Gap of a frustration-free condensate with 4 modes

N bosons with annihilators a, b, c, d have the Hamiltonian H/N, where H = B₁†B₁ + B₂†B₂ + 2B₃†B₃ + 3B₄†B₄ + 3B₅†B₅ + 3B₆†B₆ + 3B₇†B₇ and
B₁ = 2a² − bc
B₂ = a² − d²
B₃ = ab − b²
B₄ = ac − 2d²
B₅ = ad − b²
B₆ = 2b² − cd
B₇ = 2bc − c²
Bound the least nonzero level Δ as N → ∞.

All bounds are rounded outwards (lower ones down, upper ones up). The percentage width comes from the printed bounds.

H is a sum of positive terms hᵢⱼ, one for each pair of particles. On monomials in the creation operators it acts by differentiation, and is an integer matrix. Two particles: H = [[10,0,−2,0,−2], [0,3,0,0,−12], [−4,0,13,−12,0], [0,0,−6,6,0], [−2,−6,0,0,26]] on a²,ac,bc,c²,d²; H = [[2,0,−4,0], [0,3,−6,0], [−2,−3,34,−6], [0,0,−12,3]] on ab,ad,b²,cd; and H = 0 on any other pair. So a pair term has norm at most 36.886.

Upper bounds. A condensate φ on which every B vanishes has zero energy. Move one boson to an eigenvector of the weighted sum of ∇B∇Bᵀ/|φ|². That state is an eigenstate of H/N up to an error of order 1/√N, so each nonzero eigenvalue x is at least Δ. For example, by amplitudes a:b:c:d,
1:1:2:1 has [[37,−16,2,−25], [−16,114,−34,−30], [2,−34,19,−6], [−25,−30,−6,67]]/7, x(49x³ − 1659x² + 15500x − 34226) = 0, so Δ ≤ 3.202.

Lower bounds. H² sums products of pair terms that coincide (≥ 0), share one particle (T) or are disjoint (R ≥ 0). If T + tR ≥ κH for n particles and some fixed t, averaging over the n-subsets of N particles gives T + tR(n − 3)/(N − 3) ≥ κH(N − 2)/(n − 2). For large N the left side is at most H², so Δ ≥ κ/(n − 2).

Lower bounds on Δ as n grows. Knabe's version uses only the n-particle gap ε and the pair term's norm, and the other columns are κ/(n − 2):
n | largest matrix | gap ε of H ≥ | Knabe (ε − 36.886)/(n − 2) | t = 0 | t = 1 | t = 100 | seconds
3 | 20 | 1.21 | none | fails (≈ −21) | fails (≈ −21) | fails (≈ −21) | 0.02
4 | 35 | 3.912 | none | fails (≈ −12) | fails (≈ −8.9) | 1.04 | 0.03
5 | 56 | 7.008 | none | fails (≈ −7.7) | fails (≈ −4.5) | 3.06 | 0.04
7 | 120 | 14.39 | none | fails (≈ −4.1) | fails (≈ −0.66) | 3.152 | 0.05
10 | 286 | 25.13 | none | fails (≈ −1.9) | 1.46 | 3.174 | 0.3

So 3.174 ≤ Δ ≤ 3.202, a width of 0.87% of the upper bound. A worst state (uncertified) at n = 10, t = 100 has mean composition 18:13:55:14%, against 14.3:14.3:57.1:14.3% for the best condensate above.